Zero-energy scattering off a soft barrier

(a) In three dimensions H = −∇² + V (ħ²/2m = 1), with V = 40/r − 80 + 40r for r < 1 and V = 0 beyond. The regular zero-energy solution with ℓ = 0 has the radial part 1 − a/r outside. Enclose a.
(b) The regular zero-energy solution with ℓ = 1 has the radial part r(1 − a/r³) outside. The rest is as in (a).
(c) The regular zero-energy solution with ℓ = 2 has the radial part r²(1 − a/r⁵) outside. The rest is as in (a).

Bounds are rounded outwards (lower ones down, upper ones up). Gaps and percentages come from the rounded numbers as printed.

(a) Write that part as f. Then f + Kf = 1, where K takes each rⁿ in Vf to (n + 3 − rⁿ⁺²)/((n + 2)(n + 3)). K is positive for the product (f, g) = ∫Vfg r²dr, and a = (1, (1 + K)⁻¹1). The Born terms are mₖ = (1, Kᵏ1).

m₀ = (1, 1) = 20 − 80/3 + 10 = 10/3. As K ≥ 0, a ≤ 10/3 < 3.334.

K1 = 40/3 − 20r + 40r²/3 − 10r³/3, so m₁ = (1, K1) = 800/3 − 5600/9 + 2000/3 − 400 + 400/3 − 400/21 = 1600/63. Schwinger's a ≥ 2(1, g) − (g, (1 + K)g) with constant g gives a ≥ m₀²/(m₀ + m₁) = (10/3)²/(1810/63) = 70/181 > 0.386.

m₂ = (K1, K1) = 32000/9 − 320000/27 + 20000 − 64000/3 + 416000/27 − 160000/21 + 2500 − 40000/81 + 400/9 = 118700/567. The same step on m₀ − a = (1, K(1 + K)⁻¹1) gives a ≤ m₀ − m₁²/(m₁ + m₂) = 10/3 − (1600/63)²/(133100/567) = 16370/27951 < 0.586.

So 0.386 ≤ a ≤ 0.586, a gap of 42% of a itself. Numerically (uncertified) a ≈ 0.4767. On the same scale the lower bound misses it by 19%, and the upper bounds 3.334 and 0.586 by 599% and 23%. The partial sums of the Born series Σ(−1)ᵏmₖ are 3.33, −22.1 and 187, and it diverges, since its terms have begun to grow.

(b) Write that part as rf. Then f + Kf = 1, where K takes each rⁿ in Vf to ((n + 5)/3 − rⁿ⁺²)/((n + 2)(n + 5)). K is positive for the product (f, g) = (1/3)∫Vfg r⁴dr, and a = (1, (1 + K)⁻¹1).

m₀ = (1, 1) = 10/3 − 16/3 + 20/9 = 2/9. As K ≥ 0, a ≤ 2/9 < 0.2223.

K1 = 40/9 − 10r + 8r² − 20r³/9, so m₁ = (1, K1) = 400/27 − 1360/27 + 5840/81 − 10160/189 + 560/27 − 800/243 = 400/1701. Schwinger's a ≥ 2(1, g) − (g, (1 + K)g) with constant g gives a ≥ m₀²/(m₀ + m₁) = (2/9)²/(778/1701) = 42/389 > 0.1079.

m₂ = (K1, K1) = 16000/243 − 83200/243 + 597200/729 − 1979200/1701 + 258820/243 − 1400320/2187 + 59776/243 − 147200/2673 + 4000/729 = 55588/168399. The same step on m₀ − a = (1, K(1 + K)⁻¹1) gives a ≤ m₀ − m₁²/(m₁ + m₂) = 2/9 − (400/1701)²/(95188/168399) < 0.1244.

So 0.1079 ≤ a ≤ 0.1244, a gap of 14% of a itself. Numerically (uncertified) a ≈ 0.11971. On the same scale the lower bound misses it by 9.9%, and the upper bounds 0.2223 and 0.1244 by 86% and 3.9%. The partial sums of the Born series Σ(−1)ᵏmₖ are 0.222, −0.0129 and 0.317, and it diverges, since its terms have begun to grow.

(c) Write that part as r²f. Then f + Kf = 1, where K takes each rⁿ in Vf to ((n + 7)/5 − rⁿ⁺²)/((n + 2)(n + 7)). K is positive for the product (f, g) = (1/5)∫Vfg r⁶dr, and a = (1, (1 + K)⁻¹1).

m₀ = (1, 1) = 4/3 − 16/7 + 1 = 1/21. As K ≥ 0, a ≤ 1/21 < 0.04762.

K1 = 8/3 − 20r/3 + 40r²/7 − 5r³/3, so m₁ = (1, K1) = 32/9 − 96/7 + 152/7 − 3320/189 + 152/21 − 40/33 = 32/2079. Schwinger's a ≥ 2(1, g) − (g, (1 + K)g) with constant g gives a ≥ m₀²/(m₀ + m₁) = (1/21)²/(131/2079) = 33/917 > 0.03598.

m₂ = (K1, K1) = 256/27 − 512/9 + 1072/7 − 45440/189 + 105824/441 − 83840/539 + 28150/441 − 12400/819 + 100/63 = 1450/189189. The same step on m₀ − a = (1, K(1 + K)⁻¹1) gives a ≤ m₀ − m₁²/(m₁ + m₂) = 1/21 − (32/2079)²/(1454/63063) < 0.03735.

So 0.03598 ≤ a ≤ 0.03735, a gap of 3.7% of a itself. Numerically (uncertified) a ≈ 0.037113. On the same scale the lower bound misses it by 3.1%, and the upper bounds 0.04762 and 0.03735 by 28% and 0.64%. The partial sums of the Born series Σ(−1)ᵏmₖ are 0.0476, 0.0322 and 0.0399.